Order of two Bloch levels at X in a rectangular lattice with plane group p2mm

A particle in the infinite continuum has H = −∇² + V, with

V = C₁ + 0.4 C₂
C₁ = cos x
C₂ = cos 2x cos y

The coordinates are the phases bᵢ·r of the cell's reciprocal basis, so ∇² = ∂x² + 1.5∂y², with energies in units of ħ²b₁²/2m. Reciprocal vectors G = (h, j) have integer entries, and |G|² = h² + 1.5j².

At Bloch vector k = (1/2, 0), sector A is even under (x, y) → (x, −y), and odd under (−x, −y). Sector B is even under (−x, −y) and (−x, y). Bound their lowest levels, E_A and E_B, and Δ = E_B − E_A.

Bounds are rounded outwards (lower ones down, upper ones up). Percentages, and bounds on Δ for this V, come from the printed numbers.

Term by term, V ≥ v = −(1×1 + 0.4×1) = −1.4.

Sector A has symmetrized waves of kinetic energy 0.25, 1.75, 2.25, …, of which seven are needed.

function | kinetic energy t | mean square
f₁ = sin(x/2) | 0.25 | 1/2
f₂ = sin(x/2) cos y | 1.75 | 1/4
f₃ = sin(3x/2) | 2.25 | 1/2
f₄ = sin(3x/2) cos y | 3.75 | 1/4
f₅ = sin(5x/2) | 6.25 | 1/2
f₆ = sin(5x/2) cos y | 7.75 | 1/4
f₇ = sin(7x/2) cos y | 13.75 | 1/4

C₁f₁ = −(1/2) f₁ + (1/2) f₃
C₂f₁ = −(1/2) f₄ + (1/2) f₆
Vf₁ = −0.5 f₁ + 0.5 f₃ − 0.2 f₄ + 0.2 f₆
C₁f₃ = (1/2) f₁ + (1/2) f₅
C₂f₃ = −(1/2) f₂ + (1/2) f₇
Vf₃ = 0.5 f₁ − 0.2 f₂ + 0.5 f₅ + 0.2 f₇

So f₁ has energy θ = 0.25 − 0.5 = −0.25, and squared couplings (after normalization) w₃ = 0.5² = 0.25, w₄ = 0.2²/2 = 0.02 and w₆ = 0.2²/2 = 0.02. Orthogonal to f₁ and f₃, H ≥ t + v ≥ 1.75 − 1.4 = 0.35. So E = −0.36 is a lower bound if the Schur complement of H − E on f₁ and f₃ is nonnegative. Each other function lowers that by at most the product of its couplings over t + v − E, which leaves 1/2 × [[a, b], [b, c]], with
a = 0.11 − 0.02/2.71 − 0.02/6.71 ≥ 0.0996
c = 2.61 − 0.02/0.71 − 0.25/5.21 − 0.02/12.71 ≥ 2.5322
b = 0.5
As a > 0 and ac ≥ b², E_A ≥ −0.36. From above, f₁ + u f₃ has energy (−0.25 + u + 2.25 u²)/(1 + u²), and u = −0.19 gives E_A ≤ −0.346.

Sector B starts at t = 0.25, 1.75, 2.25, …, of which seven are needed.

function | t | mean square
g₁ = cos(x/2) | 0.25 | 1/2
g₂ = cos(x/2) cos y | 1.75 | 1/4
g₃ = cos(3x/2) | 2.25 | 1/2
g₄ = cos(3x/2) cos y | 3.75 | 1/4
g₅ = cos(5x/2) | 6.25 | 1/2
g₆ = cos(5x/2) cos y | 7.75 | 1/4
g₇ = cos(7x/2) cos y | 13.75 | 1/4

C₁g₁ = (1/2) g₁ + (1/2) g₃
C₂g₁ = (1/2) g₄ + (1/2) g₆
Vg₁ = 0.5 g₁ + 0.5 g₃ + 0.2 g₄ + 0.2 g₆
C₁g₃ = (1/2) g₁ + (1/2) g₅
C₂g₃ = (1/2) g₂ + (1/2) g₇
Vg₃ = 0.5 g₁ + 0.2 g₂ + 0.5 g₅ + 0.2 g₇

Here θ = 0.25 + 0.5 = 0.75, and w₃ = 0.5² = 0.25, w₄ = 0.2²/2 = 0.02 and w₆ = 0.2²/2 = 0.02. Keeping g₁ and g₃, with E = 0.333 below 1.75 − 1.4:
a = 0.417 − 0.02/2.017 − 0.02/6.017 ≥ 0.4037
c = 1.917 − 0.02/0.017 − 0.25/4.517 − 0.02/12.017 ≥ 0.6835
b = 0.5
As a > 0 and ac ≥ b², E_B ≥ 0.333. From above, g₁ + u g₃ has energy (0.75 + u + 2.25 u²)/(1 + u²), and u = −0.3 gives E_B ≤ 0.599.

So far 0.679 ≤ Δ ≤ 0.959, which already puts A lower. Now let P project on a sector's n functions of least kinetic energy, listed above or not. Ritz's upper bound ignores the rest. Schur's lower bound keeps the couplings to them, but lowers V to −1.4 among them. Aronszajn's lowers W = V + 1.4 ≥ 0 to WP(PWP)⁻¹PW, and also bounds the second level, which Temple's inequality needs.

sector | n | Ritz (upper) | Schur | Aronszajn | Temple | (upper − best lower)/splitting | time
A | 1 | −0.25 | −0.46 | −0.42 | −0.74 | 18% | 3 ms
A | 3 | −0.346 | −0.361 | −0.359 | −0.383 | 1.4% | 2 ms
A | 7 | −0.35682 | −0.35696 | −0.35695 | −0.35790 | 0.014% | 2 ms
A | 16 | −0.35693804 | −0.35693883 | −0.35693881 | −0.35694946 | 8.2×10⁻⁵% | 2 ms
B | 1 | 0.75 | 0.29 | 0.34 | no bound | 44% | 3 ms
B | 3 | 0.598 | 0.576 | 0.577 | 0.548 | 2.2% | 3 ms
B | 7 | 0.58508 | 0.58485 | 0.58485 | 0.58331 | 0.024% | 3 ms
B | 16 | 0.5848780 | 0.5848763 | 0.5848763 | 0.5848559 | 0.00018% | 2 ms

Hence 0.94181434 ≤ Δ ≤ 0.94181681, and A is lower. Among all the levels at this k (uncertified), E_A is band 1 and E_B is band 2.

First-order perturbation theory gives Δ = 1. Second order gives −0.25 − 0.25/2 − 0.02/3.5 − 0.02/7.5 ≈ −0.383 for A, which is provably too low, by about 2.8% of |Δ|. For B it gives 0.75 − 0.25/2 − 0.02/3.5 − 0.02/7.5 ≈ 0.617, which is provably too high, by about 3.4% of |Δ|.

By Hellmann–Feynman, ⟨C⟩ is a level's slope in that term's amplitude. The means in the converged states are uncertified, and the last column is proved.

term | mean in f₁ | in state A | in g₁ | in state B | Δ without the term
C₁ | −1/2 | −0.67 | 1/2 | 0.16 | [−0.000001, 0.000001]
C₂ | 0 | −0.05 | 0 | −0.05 | [0.942, 0.943]